Lower bounds from smaller clusters, for charges (+3, +2, −2, −2) of masses (1.5, 1.5, 1, 1)

Four point charges move in continuous three-dimensional space, with H = Σ pᵢ²/2mᵢ + Σᵢ<ⱼ qᵢqⱼ/rᵢⱼ and ħ = 1. Particles 1 to 4 have charges +3, +2, −2, −2 and masses 1.5, 1.5, 1, 1. E is the bottom of the spectrum, at zero total momentum, with identical particles symmetric in space. Labels such as 13 name groups of particles. Bound E by splitting H.

Bounds are rounded outwards (lower ones down, upper ones up). Gaps, and percentages of them, come from the printed numbers.

If H is split into pieces, E is at least the sum of their ground energies. An attraction −g/r with kinetic energy νk²/2, where the momentum k is conjugate to the separation, has the ground energy −g²/(2ν). An isolated pair has ν = 1/mᵢ + 1/mⱼ:
attracting pairs | g | ν | energy alone
13, 14 | 6 | 5/3 | −10.8
23, 24 | 4 | 5/3 | −4.8

Drop the repulsions (12, 34) and divide each particle's kinetic energy equally among its attractions. Rounded down, the pairs get ν₁₃ = ν₁₄ = ν₂₃ = ν₂₄ = 5/6, so E ≥ −½[2 × 36/(5/6) + 2 × 16/(5/6)] = −62.400. Better, particle 1 gives 0.5 to 13 and 0.5 to 14; 2 gives 0.5 to 23 and 0.5 to 24; 3 gives 0.67 to 13 and 0.33 to 23; 4 gives 0.67 to 14 and 0.33 to 24. Then ν₁₃ = ν₁₄ = 1.003; ν₂₃ = ν₂₄ = 0.6633, and E ≥ −½[2 × 36/1.003 + 2 × 16/0.6633] ≥ −60.015.

At zero total momentum p₁ can be eliminated, and any combination Σcₙpₙ with cⱼ − cᵢ = 1 (and c₁ = 0) is conjugate to the separation of i and j. A semidefinite program picks
k₁₃ = 0.473p₂ + p₃ + 0.289p₄, ν₁₃ = 1.359
k₁₄ = 0.473p₂ + 0.289p₃ + p₄, ν₁₄ = 1.359
k₂₃ = −0.593p₂ + 0.407p₃ − 0.142p₄, ν₂₃ = 1.031
k₂₄ = −0.593p₂ − 0.142p₃ + 0.407p₄, ν₂₄ = 1.031
To three decimals, Σνk² is 1.333p₂² + 1.664p₃² + 1.664p₄² + 1.333p₂·p₃ + 1.333p₂·p₄ + 1.333p₃·p₄, and twice the kinetic energy is 1.333p₂² + 1.667p₃² + 1.667p₄² + 1.333p₂·p₃ + 1.333p₂·p₄ + 1.333p₃·p₄. Unrounded, the latter minus the former is positive semidefinite. So E ≥ −½[2 × 36/1.359 + 2 × 16/1.031] ≥ −42.009.

A triple can also keep part of a repulsion. Each takes a positive part of the kinetic form, which fixes its three ν (rounded here, with their shares of the isolated values; the rest of each is spent in triples that lack that pair). Its energy is at least inf (hφ)/φ for its Hamiltonian h and any φ > 0 (Barta). Here log φ is a polynomial of 255 terms in compactified distances, and Bernstein expansions verify the infimum. With optimized shares:
134: potential −3.6/r₁₃ − 3.6/r₁₄ + 3.92/r₃₄, with ν₁₃ = 0.9237 (55%), ν₁₄ = 0.9237 (55%), ν₃₄ = 0.2544 (13%). Its pair 13 alone would have −7.015, and the triple is above −7.2370.
234: potential −0.12/r₂₃ − 0.12/r₂₄ + 0.08/r₃₄, with ν₂₃ = 0.05486 (3.3%), ν₂₄ = 0.05486 (3.3%), ν₃₄ = 0.00555 (0.28%). Its pair 23 alone would have −0.1312, and the triple is above −0.1934.
123 (and likewise 124): potential −2.4/r₁₃ − 3.88/r₂₃ + 3/r₁₂, with ν₁₃ = 0.7209 (43%), ν₂₃ = 1.4252 (86%), ν₁₂ = 0.2426 (18%). Its pair 23 alone would have −5.282, and the triple is above −5.3107.
So E ≥ −7.2370 − 0.1934 − 2 × 5.3107 ≥ −18.052.

From above, 200 correlated Gaussians give E ≤ −16.495, in ball arithmetic. Relative to that energy:
pieces | E ≥ | gap | seconds
pairs, equal shares | −62.400 | 278% | –
pairs, tuned shares | −60.015 | 264% | –
pairs, mixed momenta | −42.009 | 155% | 0.02
triples | −18.052 | 9.4% | 61
Thus −18.052 ≤ E ≤ −16.495, from the row for triples. Triples close 94% of the gap that pairs leave.

The rest is uncertified. The triples' own trial energies add up to −17.948, so up to about 6.7% of their gap comes from bounding them, and the rest from the splitting. With the repulsions dropped, the best triples would give about −40.8. In the Gaussian state the repulsion is 7.56 (12) and 6.20 (34), or 54% of the pairs' gap of 25.514. Each triple's mean in that state exceeds its bound. The last column is the loss, relative to |E|, of the best splitting without that triple and its copies.
triple | mean | excess, over all copies | loss without it
134 | −6.6096 | 0.6274 | 34%
234 | −0.1464 | 0.0470 | under 0.5%
123 (×2) | −4.8695 | 0.8824 | 74%

The relaxations' optimal ⟨1/r⟩, beside the Gaussian state's:
pairs | coupling | pairs' optimum | triples' optimum | Gaussians
12 | +6 | dropped | 1.3 | 1.26
13, 14 | −6 | 4.42 | 2.7 | 2.74
23, 24 | −4 | 3.88 | 2.0 | 1.72
34 | +4 | dropped | 1.3 | 1.55